A random-field ferromagnet on the triangular lattice, repeating every 16 sites

The infinite triangular lattice consists of the integer points (x, y), with metric R² = x² + xy + y². Spins σ = ±1 have H = −Σ J σσ′ − Σ η σ, with bonds on the pairs at R² = 1. The couplings have periods (4,0) and (0,4). Counting x from 0 along each row, the rows y = 0 to 3 of a cell are abcd, efgh, ijkl, mnop. Two letters name a bond, which may cross into the next cell. Unless listed, J = 1 and η = 0.

Sample 1: η = 1 on h; η = 2 on c; η = 3 on e; η = 5 on l; η = −6 on a, f; η = 6 on d, o.
Sample 2: η = −1 on f; η = 1 on l, p; η = −2 on k; η = 3 on e; η = −4 on o; η = 5 on a, d, m; η = 6 on c.
Sample 3: η = 1 on d; η = 2 on k; η = −3 on o; η = −4 on f, l; η = 4 on a, c, g; η = −5 on b; η = 5 on p; η = −6 on h; η = 6 on i, m, n.
Sample 4: η = −1 on b; η = 1 on e; η = −2 on f, p; η = 2 on h; η = −3 on c, d; η = 3 on k; η = −5 on j; η = 5 on o; η = −6 on g, l, m; η = 6 on i, n.

Bound each sample's ground-state energy per cell, E₀, over all configurations of the infinite lattice.

Per cell, E = −S + 2W, where S is the sum of the strengths |J| and |η|, and W is that sum over the broken (positive) terms. A path of bonds between opposite fields, written [a…b], must break a bond or an end's field. If such paths are weighted so that those through each term add to at most its strength, their total weight is at most W. Those tried here repeat no letter and have at most 6 terms.

Sample 1 has S = 83. Its shortest candidates have 3 terms ([ad], [ae], [ah], [cf], [ef]), and the best weights give W ≥ 5. Breaking ad, ae, ah, cf, ef in every cell would pay for these, but gives [amd] no break. Allowing up to 4, 5 terms (29, 138 candidates) gives 11, 12.
The certificate puts weight 1 on [ae], [ah], [ad], [cf], [ef], [amd], [ano], [abc], [dgf], [eif], [fbo], [fjko]. So E₀ ≥ −83 + 2·12 = −59.
Setting σ = +1 on the whole cell breaks a, f (a single letter is a field), so W = 12 and E₀ = −59. The shortest paths proved 42% of W.

Sample 2 has S = 81. Its shortest candidates have 3 terms ([cf], [co], [ef], [kl], [lo], [op]), and the best weights give W ≥ 4. Breaking co, op, f, l in every cell would pay for these, but gives [ank] no break. Allowing up to 4 terms (48 candidates) gives 7.
The certificate puts weight 1 on [co], [cf], [lo], [op], [ahk], [kjm], [mno]. So E₀ ≥ −81 + 2·7 = −67.
Setting σ = +1 on the whole cell breaks f, k, o, so W = 7 and E₀ = −67. The shortest paths proved 57% of W.

Sample 3 has S = 108. Its shortest candidates have 3 terms ([ab], [ah], [bc], [bn], [cf], [co], [dh], [fg], [fi], [gh], [hk], [il], [kl], [ko], [lp], [no], [op]), and the best weights give W ≥ 16. Breaking ab, ah, bc, bn, cf, dh, fg, fi, gh, il, lp, k, o in every cell would pay for these, but gives [aeb] no break. Allowing up to 4 terms (107 candidates) gives 20.
The certificate puts weight 1 on [ah], [ab], [bn], [bc], [cf], [dh], [fi], [fg], [gh], [il], [ko], [kl], [lp], [no], [op], [ael], [boc], [fji], [gkh], [hei]. So E₀ ≥ −108 + 2·20 = −68.
Setting σ = −1 only on b, e, f, h, l, o breaks ab, ae, ah, bc, bn, cf, co, dh, ei, fg, fi, fj, gh, hk, il, kl, ko, lp, no, op, so W = 20 and E₀ = −68. The shortest paths proved 80% of W.

Sample 4 has S = 105. Its shortest candidates have 3 terms ([be], [bn], [bo], [co], [dh], [ef], [el], [fi], [gh], [gk], [hl], [ij], [il], [im], [ip], [jk], [jn], [kl], [lo], [mn], [op]), and the best weights give W ≥ 17. Breaking co, fi, gk, ij, il, im, ip, jk, jn, kl, lo, mn, op, b, e, h in every cell would pay for these, but gives [cbn] no break. Allowing up to 4 terms (129 candidates) gives 21.
The certificate puts weight 1 on [bo], [co], [el], [fi], [gh], [hl], [im], [ip], [ij], [il], [jn], [jk], [kl], [lo], [mn], [op], [cbn], [dhk], [fei], [gkn], [man]. So E₀ ≥ −105 + 2·21 = −63.
Setting σ = +1 only on k, n, o breaks an, bn, bo, co, gk, hk, jk, jn, kl, lo, mn, op, e, h, i, so W = 21 and E₀ = −63. The shortest paths proved 81% of W.

All this took 0.2 s, with the cell's paths already listed.